Five quantum particles joined as a chain of five: bounds from springs

Five distinguishable particles of mass 1, except that number 5 has mass 2, move in the two-dimensional continuum at zero total momentum. They are bonded along 12, 23, 34, 45, and H = Σpᵢ²/2mᵢ + Σ_bonds v(r), with ħ = 1. Bound the ground-state energy E for v = −1/r and v = r⁶.

Bounds are rounded outwards (lower ones down, upper ones up), and the constants in their formulas in the safe direction. Percentages come from the printed numbers.

If the kinetic energy is at least Σap², with each p conjugate to its bond, then E is at least the sum of the lowest levels e(a) of ap² + v. The naive split divides each particle's 1/2m equally among its bonds. Any springs kr²/2 on the bonds give a split that wastes nothing: if their ground state has ⟨r²⟩ = D on a bond, then a = kD²/2 and p = Σₗ⟨rₗ·r⟩pₗ/⟨r²⟩ (optimized Hall–Post). In the tables D, a and e are rounded down in turn, and sums count each bond of a row. For k = 1 the normal modes' z = ω² solve 2z⁴ − 15z³ + 36z² − 30z + 6 = 0, and are 0.288, 1.19, 2.46, 3.56, so Σω = ΣD ≈ 5.083.
bonds | naive a | D | a
12 | 1/2 + 1/4 = 3/4 | 1.358453 | 0.922697
23 | 1/4 + 1/4 = 1/2 | 1.294781 | 0.838228
34 | 1/4 + 1/4 = 1/2 | 1.283592 | 0.823804
45 | 1/4 + 1/4 = 1/2 | 1.146056 | 0.656722

For v = −1/r, scaling gives e(a) = −1/a. The best springs obey k ∝ 1/D^(3/2), solved by iteration (0.04 s) and rounded.
bond | naive e | e at k = 1 | tuned k | D | a | e
12 | −1.3334 | −1.0838 | 0.42 | 2.0830 | 0.9111 | −1.0976
23 | −2.0000 | −1.1930 | 0.53 | 1.7784 | 0.8381 | −1.1932
34 | −2.0000 | −1.2139 | 0.6 | 1.6373 | 0.8042 | −1.2435
45 | −2.0000 | −1.5228 | 1 | 1.1663 | 0.6801 | −1.4704
Summing over bonds gives E ≥ −7.3334 (naive), −5.0135 (k = 1) and −5.0047 (tuned k). Parabolas α + 0.398 kr²/2 that touch v lie above it, so envelope theory gives Σα + Σω ≤ −3.7531 + 3.9663 × √0.398, and E ≤ −1.2508. A Gaussian with variances sD has ⟨H⟩ ≤ 0.99158/s − 3.9481/√s, so E ≤ −3.9299 at s = 0.252. Write it as exp(−ρ²/4s). Any function of this hyperradius ρ sees at most −0.49579∇² − 10.080/ρ in 8 dimensions, the operator that reproduces those terms, so E ≤ −4.1824. On a tree, a product of two-body ground states has no cross terms, so E ≤ 3 e(1) + e(3/4) ≤ −4.3333. A sum of 50 Gaussians reaches −4.8335 (5.9 s).
Thus −5.0047 ≤ E ≤ −4.8335. Relative to the best upper bound, the three splits fall short by 52%, 3.7% and 3.5%, and the envelope misses by 74%. Tuning the springs closes 5% of the gap left at k = 1.

For v = r⁶, scaling gives e(a) ≥ 2.60938 a^(3/4). The best springs obey k ∝ D², solved by iteration (0.04 s) and rounded.
bond | naive e | e at k = 1 | tuned k | D | a | e
12 | 2.1029 | 2.45658 | 1 | 1.360129 | 0.924975 | 2.46113
23 | 1.5515 | 2.28590 | 0.95 | 1.327358 | 0.836892 | 2.28317
34 | 1.5515 | 2.25634 | 0.95 | 1.321569 | 0.829608 | 2.26825
45 | 1.5515 | 1.90359 | 0.84 | 1.244621 | 0.650614 | 1.89029
Summing over bonds gives E ≥ 6.7574 (naive), 8.90241 (k = 1) and 8.90284 (tuned k). Parabolas α + 3.33 kr²/2 that touch v lie below it, so envelope theory gives Σα + Σω ≥ −2.9950 + 4.9220 × √3.33, and E ≥ 5.9868. A Gaussian with variances sD has ⟨H⟩ ≤ 1.2306/s + 436.37 s³, so E ≤ 9.3707 at s = 0.175. Functions of its hyperradius see at most −0.61530∇² + 0.45456 ρ⁶ in 8 dimensions, so E ≤ 9.1562. On a tree, a product of two-body ground states has no cross terms, so E ≤ 3 e(1) + e(3/4) ≤ 9.9312, as e(1) ≤ 2.60939. A sum of 50 Gaussians reaches 8.9428 (1.5 s).
Thus 8.90284 ≤ E ≤ 8.9428. Relative to the best upper bound, the three splits fall short by 24%, 0.45% and 0.45%, and the envelope misses by 33%. Tuning the springs closes 1% of the gap left at k = 1.